Two-photon Rabi model with a Stark term: lowest level of a sector

A doublet (σz = ±1, σ₊ = σ₋† = |↑⟩⟨↓|) couples to an untruncated oscillator a. In units of a's quantum,
H = a†a + 2.5σz − 0.1σz a†a + 0.2(a² + a†²)(σ₊ + σ₋).
Enclose the lowest energy E among the states that H connects to |0,↓⟩ (no quanta).

Bounds are rounded outwards (lower ones down, upper ones up). Gaps, misses and percentage errors come from the printed numbers.

a²σ₊ annihilates |0,↓⟩, and a†²σ₊ and a†²σ₋ alternately generate |0,↓⟩, |2,↑⟩, |4,↓⟩, |6,↑⟩, |8,↓⟩, …. In this chain d(n) = ⟨n|H|n⟩ and β(n) = ⟨n−1|H|n⟩², counting sites from 0.
|4j,↓⟩: d(2j) = 4j − 2.5 + 0.1(4j) = 4.4j − 2.5, β(2j) = 0.04(4j)(4j−1).
|4j+2,↑⟩: d(2j+1) = (4j+2) + 2.5 − 0.1(4j+2) = 3.6j + 4.3, β(2j+1) = 0.04(4j+2)(4j+1).
Thus d = −2.5, 4.3, 1.9, 7.9, 6.3, 11.5, 10.7, 15.1, … and β = 0, 0.08, 0.48, 1.2, 2.24, 3.6, 5.28, 7.28, ….

For any weight q > 0, a link can lower the energy by at most qψ(n)² + (β/q)ψ(n−1)², by a completed square. So H ≥ diag R, with R(n) = d(n) − q(n) − β(n+1)/q(n+1) and q(0) = 0. The weights q(2j) = 0.8(4j) and q(2j+1) = 0.8(4j+2) give
R(2j) = 4.4j − 2.5 − 0.8(4j) − 0.05(4j+1) = j − 2.55,
R(2j+1) = 3.6j + 4.3 − 0.8(4j+2) − 0.05(4j+3) = 0.2j + 2.55.
So R = −2.55, 2.55, −1.55, 2.75, −0.55, … and E ≥ R(0) = −2.55.

Now keep sites 0 to 3 exact. Beyond site 3, R(n) ≥ R(4) = −0.55 ≥ x = −2.5121, so there the pivots of H − x, eliminated inwards by p(n) = d(n) − x − β(n+1)/p(n+1), are at least q(n). From q(4) = 6.4, rounding down:
p(3): 10.4121 − 2.24/6.4 → 10.0621
p(2): 4.4121 − 1.2/10.0621 → 4.2928
p(1): 6.8121 − 0.48/4.2928 → 6.7002
p(0): 0.0121 − 0.08/6.7002 → 0.0001
All are positive, so E ≥ −2.5121. The state ψ = (100, −4, 1) has Σψ² = 10017 and Σdψ² = −25000 + 68.8 + 1.9 = −24929.3, and the links subtract 2(400√0.08 + 4√0.48) ≥ 231.8, so ⟨H⟩ ≤ (−24929.3 − 231.8)/10017 ≤ −2.5118.

The coupling lowers the level by S = d(0) − E ≈ 0.0119. Each row is a separate certificate, whose pivots keep more digits than the worked ones.
last site kept | lower (pivots) | upper (chain cut there) | gap/S | time
1 | −2.51201 | −2.51174 | 0.023 | 3 ms
2 | −2.511947 | −2.511934 | 0.0011 | 4 ms
3 | −2.51194009 | −2.51193989 | 1.7e-5 | 4 ms
4 | −2.5119400368 | −2.5119400293 | 6.3e-7 | 2 ms

The bound −2.55 misses by 320% of S, of which 24% is ⟨R⟩ − R(0) and 76% the dropped squares. Uncertified, ⟨a†a⟩ ≈ 0.00375 and ⟨σz⟩ ≈ −0.996.

Second-order perturbation theory about site 0 gives −2.5 − 0.08/6.8 ≈ −2.5117647, which is too high by 1.5% of S. Fourth order adds (0.08/6.8²)(0.08/6.8 − 0.48/4.4) ≈ −0.0001684, and the sum, −2.5119331, is too high by 0.058% of S. Without the odd links (rotating-wave approximation) the lowest level is the unpaired |0,↓⟩, at −2.5, which is too high by 100% of S.

With the couplings scaled by λ, new round weights, and the miss and S taken from each row's upper bound:
λ | bound from the least R | E | its miss/S
0.25 | −2.503125 | [−2.500736, −2.500735] | 325%
0.5 | −2.51250 | [−2.50296, −2.50295] | 324%
1.5 | −2.6125 | [−2.5275, −2.5274] | 311%
2 | −2.7500 | [−2.5503, −2.5502] | 398%